Ground-state bootstrap of coupled anharmonic modes

On the whole of ℝ², with ħ = 1, H = ½(p_x² + p_y²) + V and
  V = 0.5x² + 0.5x⁴ + 0.5y² + 0.5y⁴ − 0.25x²y².
Bound the ground energy E₀ on both sides.

Bounds, including derived ones, are rounded outwards (lower ones down, upper ones up). Widths, growth factors and percentages come from the printed numbers, and keep two significant digits.

The ground state is invariant under y → −y, x → −x and (x, y) → (y, x). The partial derivatives of V are
  V_x = 2x³ − 0.5xy² + x
  V_y = −0.5x²y + 2y³ + y
Stationarity, ⟨[H, O]⟩ = 0, gives
  O = xp_x: ⟨p_x²⟩ = 2⟨x⁴⟩ − 0.5⟨x²y²⟩ + ⟨x²⟩
So E₀ = ⟨ε⟩, with ε = 1.5x⁴ − 0.75x²y² + 1.5y⁴ + x² + y².

Every state has ⟨O†O⟩ ≥ 0, and the ground state also has ⟨O†[H, O]⟩ ≥ 0, as O cannot lower its energy. For O = ∂_x + W, with a polynomial W, these are ⟨P⟩ ≥ 0 and ⟨N⟩ ≥ 0, where
  P = xV_x + W² − W_x, N = ½V_xx − 2WV_x + 0.5|∇W|², and likewise in the other variables.

From below:
  O = ∂_x + 1.3x: P₁ = 2x⁴ − 0.5x²y² + 2.69x² − 1.3
  O = ∂_y + 1.3y: P₂ = −0.5x²y² + 2y⁴ + 2.69y² − 1.3
  ε − 0.5P₁ − 0.5P₂ = 0.5x⁴ − 0.25x²y² + 0.5y⁴ − 0.345x² − 0.345y² + 1.3
This equals 1.13 + vᵀGv, where the positive pivots of G's Gaussian elimination show that it is a sum of squares:
  v = (y², x², 1), G = [0.5, −0.125, −0.1725; −0.125, 0.5, −0.1725; −0.1725, −0.1725, 0.17], pivots ≈ 0.50, 0.47, 0.011
Hence E₀ ≥ 1.13.

From above:
  O = ∂_x + 2x: N₃ = −8x⁴ + 2x²y² − x² − 0.25y² + 2.5
  O = ∂_y + 2y: N₄ = 2x²y² − 8y⁴ − 0.25x² − y² + 2.5
  −ε − 0.3N₃ − 0.3N₄ = 0.9x⁴ − 0.45x²y² + 0.9y⁴ − 0.625x² − 0.625y² − 1.5
This equals −1.8 + vᵀGv:
  v = (y², x², 1), G = [0.9, −0.225, −0.3125; −0.225, 0.9, −0.3125; −0.3125, −0.3125, 0.3], pivots ≈ 0.90, 0.84, 0.011
Hence E₀ ≤ 1.8.

From below:
  O = ∂_x + 1.25x + 0.391x³ − 0.101xy²: P₅ = 0.152881x⁶ − 0.078982x⁴y² + 0.010201x²y⁴ + 2.9775x⁴ − 0.7525x²y² + 1.3895x² + 0.101y² − 1.25
  O = ∂_x + 1.25x + 0.39x³ − 0.101xy²: N₆ = −1.56x⁶ + 0.794x⁴y² − 0.101x²y⁴ − 5.09555x⁴ + 1.354232x²y² + 0.0051005y⁴ + 1.9625x² − 0.37625y² + 1.28125
  O = ∂_y + 1.25y − 0.101x²y + 0.391y³: P₇ = 0.010201x⁴y² − 0.078982x²y⁴ + 0.152881y⁶ − 0.7525x²y² + 2.9775y⁴ + 0.101x² + 1.3895y² − 1.25
  O = ∂_y + 1.25y − 0.101x²y + 0.39y³: N₈ = −0.101x⁴y² + 0.794x²y⁴ − 1.56y⁶ + 0.0051005x⁴ + 1.354232x²y² − 5.09555y⁴ − 0.37625x² + 1.9625y² + 1.28125
  ε − 0.607P₅ − 0.06N₆ − 0.607P₇ − 0.06N₈ = 0.000801233x⁶ + 0.000170067x⁴y² + 0.000170067x²y⁴ + 0.000801233y⁶ − 0.00191553x⁴ + 0.00102716x²y² − 0.00191553y⁴ + 0.0000915x² + 0.0000915y² + 1.36375
This equals 1.3616 + Σ vᵀGv:
  v = (y², x², 1), G = [0.00068447, 0.00064358, −0.00105425; 0.00064358, 0.00068447, −0.00105425; −0.00105425, −0.00105425, 0.00215], pivots ≈ 6.8×10⁻⁴, 7.9×10⁻⁵, 4.8×10⁻⁴
  v = (x³, x), G = [0.000801233, −0.0013; −0.0013, 0.0022], pivots ≈ 8.0×10⁻⁴, 9.1×10⁻⁵
  v = (y³, x²y, y), G = [0.000801233, 0.0000850335, −0.0013; 0.0000850335, 0.000170067, −0.00013; −0.0013, −0.00013, 0.0022], pivots ≈ 8.0×10⁻⁴, 1.6×10⁻⁴, 9.0×10⁻⁵
Hence E₀ ≥ 1.3616.

Give weight 1 to x and y and weight 2 to each momentum. Both conditions, for all O up to a total weight, and stationarity, for products of two such O, form a semidefinite program in the moments. Its least and greatest ⟨H⟩ bound E₀, and its duals are checked exactly. The width between the bounds is relative to the zero-point energy, E₀ − min V ≈ 1.37.

constraints | free moments | lower | upper | width | seconds
⟨V⟩ with position moments only | 3 | −0.0001 | none | — | 0.02
weight 2, without ⟨O†[H, O]⟩ ≥ 0 | 3 | 1.14 | none | — | 0.03
weight 2 (8 operators) | 3 | 1.14 | 1.78 | 0.47 | 0.06
weight 3 (16 operators) | 6 | 1.3666 | 1.388 | 0.016 | 0.08
weight 4 (30 operators) | 10 | 1.3681336 | 1.36838 | 1.8×10⁻⁴ | 0.1
weight 5 (50 operators) | 15 | 1.36814101 | 1.36814123 | 1.6×10⁻⁷ | 0.2

Trial states give E₀ ≤ 1.36842 (Hartree product) and E₀ ≤ 1.36814104 (44 oscillator states a variable). The bootstrap's upper bound passes the first at weight 4.

With constraints left out at weight 4, each bound's distance from the opposite end of the best interval, [1.36814101, 1.36814104], grows by the factor in brackets:

restriction | lower | upper
momenta appear in no product | 1.3636 (×610) | 1.78 (×1700)
no O above weight 2 mixes variables | 1.36773 (×55) | 1.3704 (×9.5)
⟨O†O⟩ only without momenta | 1.15 (×29000) | 1.412 (×180)
⟨O†[H, O]⟩ ≥ 0 only to weight 3, stationarity kept | 1.3666 (×210) | 1.388 (×83)
⟨O†O⟩ only to weight 3 | 1.3666 (×210) | 1.3730 (×20)

The same constraints bound other means. The further columns are uncertified.

mean of | certified at weight 4 | a loose optimum at weight 2, without ⟨O†[H, O]⟩ ≥ 0 | Hartree product state
x² | [0.31303, 0.31340] | 0.40 | 0.31
x²y² | [0.10016, 0.10048] | 0.16 | 0.098
x⁴ | [0.27221, 0.27249] | 0.16 | 0.27
p_x² | [0.80762, 0.80790] | 0.63 | 0.81

The covariance of x² and y² is in [0.00194, 0.00250], so they are correlated. The variance of x is at least 0.313, so the dipole sum rule makes its polarizability at least 4 × 0.313² ≥ 0.391. A Gaussian with variances 0.31 and 0.31 gives E₀ ≤ 1.3808, above the best upper bound by 0.92% of the zero-point energy.